Relaxation rate of a birth–death process with stimulated and spontaneous emission

A count n = 0, 1, 2, … rises by one at rate b(n) = 0.5(n + 1) (stimulated and spontaneous emission) and falls by one at rate d(n) = n + 6n/(n² + 9) (decay + substrate-inhibited removal). Bound the generator's gap Δ, with no cut-off on n.

Bounds are rounded outwards (lower ones down, upper ones up), and the constant B in Hardy's inequality is rounded up. Percentages come from the printed bounds.

For any observable f, the differences f(n+1) − f(n) decay under a tridiagonal matrix whose row n is −d(n), a(n) = b(n) + d(n+1), −b(n+1). Constants drop out, so its lowest level is Δ. A positive trial vector with successive ratios v(n) gives Chen's Barta-type bound Δ ≥ inf κ(n), κ = a(n) − d(n)/v(n−1) − b(n+1)v(n).
With v = 1, κ = (n⁴ + 2n³ + 7n² + 6n + 198)/[2(n² + 9)(n² + 2n + 10)], and runs 1.1, 0.823, 15/26, 0.46, 0.422, 71/170, 0.424, 0.433, …. Its least value is at n = 5, so Δ ≥ 71/170.
With v = 5/4, κ = (3n⁵ + 16n⁴ + 125n³ + 100n² + 690n + 3060)/[40(n² + 9)(n² + 2n + 10)], and runs 0.85, 0.768, 43/65, 0.635, 0.664, 0.719, …. Its least value is at n = 3, so Δ ≥ 0.635.

From π(n+1)/π(n) = b(n)/d(n+1), the equilibrium π runs 0.672, 0.210, 0.072, 0.027, 0.011, 0.0046, 0.0020, …, with median 0. Hardy's inequality gives Δ ≥ 1/(4B), where B is the largest product of a tail's probability and the resistance Σ1/(πb) between it and the median. From the unrounded π, the largest is 0.3280 × 2.976 for n ≥ 1. So Δ ≥ 1/(4 × 0.977) ≥ 0.255.

To force κ ≥ x, take p(n) = b(n+1)v(n) from the pivots p(n) = a(n) − x − b(n)d(n)/p(n−1):
n | b | d | a | p at x = 0.76, rounded down | at 0.77, up
0 | 0.5 | 0 | 2.1 | 1.34 | 1.33
1 | 1 | 1.6 | 51/13 | 1.969 | 1.951
2 | 1.5 | 38/13 | 5.5 | 2.513 | 2.483
3 | 2 | 4 | 6.96 | 3.016 | 2.969
4 | 2.5 | 4.96 | 285/34 | 3.51 | 3.436
5 | 3 | 100/17 | 9.8 | 4.012 | 3.895
6 | 3.5 | 6.8 | 651/58 | 4.531 | 4.344
7 | 4 | 224/29 | 924/73 | 5.078 | 4.776
8 | 4.5 | 632/73 | 14.1 | 5.667 | 5.173
9 | 5 | 9.6 | 1695/109 | 6.32 | 5.502
10 | 5.5 | 1150/109 | 2211/130 | 7.066 | 5.692
11 | 6 | 748/65 | 314/17 | 7.938 | 5.571
12 | 6.5 | 212/17 | 3549/178 | – | 4.619
13 | 7 | 1196/89 | 4389/205 | – | 0.2745
14 | 7.5 | 2954/205 | 595/26 | – | −371.5
As p(11) ≥ (6/5)b(12), continue with v = 6/5. Then κ(12 + j) − 0.76 ≥ (10j⁵ + 551j⁴ + 12250j³ + 136005j² + 744090j + 1577034)/[150(j² + 26j + 178)(j² + 24j + 153)] ≥ 0, so Δ ≥ 0.76. The pivot −371.5 shows that a finite block has a level at or below 0.77, so Δ ≤ 0.77.

The same two tests, with x optimized:
pivots kept | tail v | Δ ≥ | Δ ≤ | width over the best upper bound | seconds
4 | 9/7 | 0.667 | 1.03 | 47% | 0.1
7 | 8/7 | 0.7560 | 0.843 | 11% | 0.1
11 | 11/10 | 0.7642 | 0.781 | 2.2% | 0.1
15 | 21/20 | 0.765841 | 0.7682 | 0.31% | 0.1
19 | 21/20 | 0.765875 | 0.76618 | 0.040% | 0.1
22 | 21/20 | 0.765884 | 0.765945 | 0.0080% | 0.1
26 | 21/20 | 0.765887 | 0.765894 | <0.001% | 0.1

So 0.765887 ≤ Δ ≤ 0.765894, a width of under 0.001% of the upper bound. Hardy reaches 33% of that bound, and v = 5/4 reaches 83%. The test function n has ⟨b⟩/Var n ≈ 0.7635/0.9356, about 1.07 times that bound (uncertified).